Weighted clusters for the spin-1 Heisenberg model on the star lattice, J = (1, 0.5)

Spins 1 sit on the infinite star lattice (3.12²). Its 2D cell has six sites (A1 to A6), and A6(0,−1) is A6 shifted by (0,−1) cells. Each cell's nine bonds form two symmetry classes:
class 1, J₁ = 1: A1–A2, A1–A3, A2–A3, A4–A5, A4–A6, A5–A6 (making triangles)
class 2, J₂ = 0.5: A1–A6(0,−1), A2–A4, A3–A5(−1,0) (making dimers)
H = Σ J Sᵢ·Sⱼ counts each bond once, with ħ = 1. Bound the ground-state energy per site, e.

Bounds are rounded outwards (lower ones down, upper ones up). Unless stated otherwise, gaps and percentages come from the printed numbers.

Let c₁, c₂ be the means of ⟨S·S⟩ over each class. Then e = c₁ + 0.25 c₂. Adding angular momenta shows 2c₁ + c₂ ≥ −4 on a three-arm star (A1, A2, A3, A6(0,−1)) and 3c₁ ≥ −3 on a triangle (A1, A2, A3). Multiplying by 0.25 and 1/6 and summing gives e ≥ −1.5000.

Any state bounds e from above. These repeat a unit along the given cell vectors, perhaps with commuting or disjoint gates on top, so that interval arithmetic can evaluate them on the infinite lattice.
optimized unit | repeated by | e ≤
six unentangled spins | (1,0) (0,1) | −0.75 + 10⁻⁶
six spins with 9 commuting gates exp(−iθSᶻSᶻ), one a bond, in local axes | (1,0) (0,1) | −0.9646
two 9-site clusters | (1,1) (1,−2) | −1.0396
one 6-site cluster joined by two 3-site gates | (1,0) (0,1) | −1.0643

For Anderson's cluster bound, spread one cell's total couplings, 6 for c₁ and 1.5 for c₂, over the matching terms in a cluster, to make an operator W. Averaged over its symmetry copies, ⟨W⟩ = 6e in the ground state, so e ≥ λ/6 for its lowest eigenvalue λ. The weights can be tuned, and other terms added with weights that cancel over equivalent places, since neither changes that average. These are six of 25 clusters tried with tuned weights, each the best trade-off of bound and simplicity in its size range, except IV, picked as a weaker contrast:
I, A1 with its three neighbours: A1, A6(0,−1), A2, A3
II, A1 with two of its three neighbours and two further sites: A1, A2, A3, A4, A5(−1,0)
III, a class-1 triangle with its three neighbours: A1, A2, A3, A4, A5(−1,0), A6(0,−1)
IV, a class-2 bond with its four neighbours: A1, A6(0,−1), A2, A3, A4(0,−1), A5(0,−1)
V, A1 with its three neighbours and four further sites: A1, A6(0,−1), A2, A3, A4(0,−1), A5(0,−1), A4, A5(−1,0)
VI, a class-2 bond with its four neighbours and four further sites: A1, A6(0,−1), A2, A3, A4(0,−1), A5(0,−1), A4, A2(0,−1), A5(−1,0), A3(1,−1)

The table has certified lower bounds on e, with the number of free weights in brackets. The gap is from a row's best bound to the best trial state's energy, relative to that energy's magnitude, 1.0643.
cluster | sites | bonds by class | equal weights | tuned weights | added pair terms | added four-site terms | gap | seconds
I | 4 | 3+1 | −1.2134 | −1.1913 (1) | −1.1518 (2) | none free | 8.2% | <0.1
II | 5 | 3+2 | −1.1708 | −1.1606 (1) | −1.1499 (4) | −1.1499 (5) | 8.0% | 0.1
III | 6 | 3+3 | −1.1499 | none free | none free | none free | 8.0% | <0.1
IV | 6 | 6+1 | −1.2134 | −1.1913 (1) | −1.1517 (2) | none free | 8.2% | 0.2
V | 8 | 6+3 | −1.1756 | −1.1267 (4) | −1.1121 (16) | −1.1110 (39) | 4.4% | 2
VI | 10 | 6+5 | −1.1334 | −1.1202 (2) | −1.1107 (10) | not run | 4.4% | 8
On VI, tuned weights close 19% of the gap from −1.1334 and added pair terms 14%.

Number the sites of V from 1 to 8. Each row's terms share its weight evenly.
for | terms | equal weight | mean in a ground state of that W | tuned weight
c₁ | 1–3, 1–4 | 2 | −0.919 | 3.41
c₁ | 2–5, 2–6 | 2 | −0.930 | 0.72
c₁ | 3–4 | 1 | −0.461 | 1.69
c₁ | 5–6 | 1 | −1.000 | 0.18
c₂ | 1–2 | 0.5 | −0.811 | 0.7
c₂ | 3–7, 4–8 | 1 | −1.487 | 0.8
Equal weights let c₁ be −1.000 on 5–6 but −0.461 on the equivalent 3–4. Tuning gives these two terms the weights 0.18 and 1.7, and both means become −0.858 in a mixture of the tuned W's lowest states. For total Sᶻ = 0, 1, 2, 3, 4, W's lowest levels are −6.7631, −6.7631, −6.7631, −6.6557, −5.7631, and no other sector goes below the least of them. With these rounded weights, interval Cholesky factorization proves W ≥ −6.7631, so e ≥ −1.1272. The table's −1.1267 comes from a separate certificate, with the weights tuned to seven decimals.

That optimum still tells apart operators that the lattice makes equivalent. Added terms equalize the sets (a), (b) and (c) in turn, each the best of up to four tried, using five of the twelve further free weights.
set | added terms | mean just before its turn | weight
(a) | (S·S)² on 1–3, 1–4 | 1.335 | 0.076
(a) | (S·S)² on 2–5, 2–6 | 1.395 | 0.21
(a) | (S·S)² on 3–4 | 1.291 | −0.083
(a) | (S·S)² on 5–6 | 1.000 | −0.203
(b) | S·S on 2–7, 2–8 | −0.234 | 0.088
(b) | S·S on 7–8 | −1.208 | −0.088
(c) | (S·S)² on 2–7, 2–8 | 1.514 | 0.044
(c) | (S·S)² on 7–8 | 1.226 | −0.044
The six earlier weights are now 3.041, 1.31, 1.424, 0.225, 0.756, 0.744. With this rounding, W ≥ −6.6747, so e ≥ −1.1125, a gain of 0.0147. With unrounded weights, the three steps bring 49%, 38% and 13% of the gain. The table's −1.1121 comes from a separate certificate, with all 16 free weights tuned to seven decimals.

The best lower bound is the table's entry for VI with added pair terms, whose certificate isn't printed. So −1.1107 ≤ e ≤ −1.0643, which is 0.3143 to 0.3607 below the unentangled state's −0.75. Diagonalizing 12 sites with periods (1,0) (1,−2) gives an uncertified −1.1138, which the lower bound rules out for the infinite lattice.
uncertified mean | optimum of cluster VI | best trial state | difference × coefficient in e
c₁ | −0.8674 | −0.9154 | −0.0480
c₂ | −0.9731 | −0.5959 | 0.0943
The last column adds up to 0.0463, which differs from cluster VI's gap of 0.0464 owing to rounding.

Retuning cluster V, without added terms, at other values of J₂ gives these bounds, beside its uncertified means:
J₂ | e ≥ | c₁ | c₂
−0.1 | −1.0042 | −1.00 | 0.16
0.1 | −1.0045 | −1.00 | −0.18
0.3 | −1.0425 | −0.95 | −0.59
0.7 | −1.2496 | −0.78 | −1.35
0.9 | −1.3927 | −0.72 | −1.50
1.3 | −1.7094 | −0.64 | −1.65
Used as a trial state at another J₂, the original ground state has energy e + (0.5 c₂)(J₂ − 0.5), which can't be below that row's bound. Since e ≤ −1.0643, J₂ = 1.3 gives c₂ ≥ (−1.7094 + 1.0643)/0.4 ≥ −1.613 and J₂ = 0.1 gives c₂ ≤ (−1.0045 + 1.0643)/(−0.2) ≤ −0.299.